Bound states of a network with six attractive vertices and four leads

The wires are AC, HJ, JK of length 1; AB, CE, CF, EG, HI, JL of length 2; AD, AI, BM, EH, LM of length 3. Half-infinite leads start at A, E and F (two of them). A continuous ψ has the energy ∫ψ′² + Σαψ(vertex)², with α = −2 at A, H, J and M; α = −1 at B and E; α = 0 at C, D, G and K; α = 1 at F, I and L. Count the levels λ = −κ² below the continuum, and bound them.

Bounds on λ and κ are rounded outwards (lower ones down, upper ones up), and for the supersolution κ coth κℓ is rounded down and κ/sinh κℓ up. Percentages and factors come from the printed bounds, and are rounded up.

For given vertex values, named after the vertices, the least energy is approached with ψ linear on the wires and nearly constant on the leads:

A²/6 − B²/6 + 2C² + D²/3 + E²/3 + 3F²/2 + G²/2 − H²/6 + 11I²/6 + J²/2 + K² + 11L²/6 − 4M²/3 − AB − 2AC − 2AD/3 − 2AI/3 − 2BM/3 − CE − CF − EG − 2EH/3 − HI − 2HJ − 2JK − JL − 2LM/3
= (1/3)(D − A)² + (3/2)(F − C/3)² + (1/2)(G − E)² + (K − J)² − (1/6)(B + 3A + 2M)² + (11/6)(C − 6A/11 − 3E/11)² − (10/33)(E + 9A/10 + 11H/10)² + (11/6)(I − 2A/11 − 3H/11)² + (107/110)(A + 23H/107 + 110M/107)² + (2/107)(H − 107J/2 − 23M/2)² − 54(J + L/108 + 23M/108)² + (397/216)(L − 49M/397)² − (693/397)M².

With four negative squares, there are exactly four negative levels.

Cutting every wire at its midpoint lowers all levels, and forcing ψ = 0 at a vertex's neighbours raises the lowest. Either way, each attractive vertex is left at the centre of a star, whose κ solves one equation.

vertex | cut star | pinned star
A | κ[1 + tanh(κ/2) + tanh(κ) + 2 tanh(3κ/2)] = 2, κ ≤ 0.609 | unbound: Σ1/ℓ = 13/6 ≥ 2
B | κ[tanh(κ) + tanh(3κ/2)] = 1, κ ≤ 0.714 | κ[coth(2κ) + coth(3κ)] = 1, κ ≥ 0.323
E | κ[1 + 2 tanh(κ) + tanh(3κ/2)] = 1, κ ≤ 0.424 | unbound: Σ1/ℓ = 4/3 ≥ 1
H | κ[tanh(κ/2) + tanh(κ) + tanh(3κ/2)] = 2, κ ≤ 0.96 | κ[coth(κ) + coth(2κ) + coth(3κ)] = 2, κ ≥ 0.293
J | κ[2 tanh(κ/2) + tanh(κ)] = 2, κ ≤ 1.107 | unbound: Σ1/ℓ = 5/2 ≥ 2
M | κ[2 tanh(3κ/2)] = 2, κ ≤ 1.082 | κ[2 coth(3κ)] = 2, κ ≥ 0.994

So −1.23 ≤ λ₁ ≤ −0.988.

For given vertex values, the least energy plus κ²∫ψ² is a quadratic form. Its matrix Q has the diagonal α + κ×(leads) + Σκ coth κℓ and the off-diagonals −κ/sinh κℓ. At κ = 1.01, (κ coth κℓ, κ/sinh κℓ) is (1.318, 0.849) for ℓ = 1; (1.046, 0.273) for ℓ = 2; (1.014, 0.098) for ℓ = 3. Rounded down and applied to (1, 3, 1, 1, 1, 1, 1, 3, 1, 3, 2, 1, 20), Q gives

A: 3.402×1 − 0.273×3 − 0.849×1 − 0.098×(1 + 1) = 1.538
B: 1.060×3 − 0.273×1 − 0.098×20 = 0.947
C: 3.410×1 − 0.849×1 − 0.273×(1 + 1) = 2.015
D: 1.014×1 − 0.098×1 = 0.916
E: 3.116×1 − 0.273×(1 + 1) − 0.098×3 = 2.276
F: 4.066×1 − 0.273×1 = 3.793
G: 1.046×1 − 0.273×1 = 0.773
H: 1.378×3 − 0.098×1 − 0.273×1 − 0.849×3 = 1.216
I: 3.060×1 − 0.098×1 − 0.273×3 = 2.143
J: 1.682×3 − 0.849×(3 + 2) − 0.273×1 = 0.528
K: 1.318×2 − 0.849×3 = 0.089
L: 3.060×1 − 0.273×3 − 0.098×20 = 0.281
M: 0.028×20 − 0.098×(3 + 1) = 0.168

Such a positive vector with no negative row (a supersolution) makes Q positive semidefinite, so λ₁ ≥ −1.0201. In general Q has one negative pivot for each level below −κ². Take the pivots from A to M.

At κ = 1.002 they are 3.37, 1.02, 3.17, 1.00, 3.06, 4.02, 1.01, 1.36, 2.99, 1.12, 0.671, 2.91, 0.00077, and at 1.001 the negative one is M's −0.0013, so −1.0041 ≤ λ₁ ≤ −1.0020.
At κ = 0.878 they are 2.83, 0.785, 2.82, 0.881, 2.59, 3.65, 0.894, 1.06, 2.72, 0.660, 0.066, 0.015, −1.37, and at 0.877 the negative ones are L's −0.44 and M's −0.21, so −0.7709 ≤ λ₂ ≤ −0.7691.
At κ = 0.488 they are 1.30, 0.052, −0.275, 1.96, 1.46, 2.74, 0.523, 0.222, 1.87, −4.75, 1.27, 2.23, 0.042, and at 0.487 the negative ones are C's −0.37, J's −4.9 and M's −0.0097, so −0.23815 ≤ λ₃ ≤ −0.23716.
At κ = 0.203 they are 0.491, −0.581, 1.73, 0.333, 0.491, 1.75, 0.034, −3.26, 2.04, 0.823, −0.185, 3.48, 0.0015, and at 0.202 the negative ones are B's −0.58, H's −3.6, K's −0.22 and M's −0.11, so −0.04121 ≤ λ₄ ≤ −0.04080.

Against those upper bounds, κ² of the deepest cut stars overstates the binding energies by at most 23%, 53%, a factor of 3.9 and a factor of 13, and the supersolution, with κ set just above the numerical ground state's, overstates the first by at most 1.9%.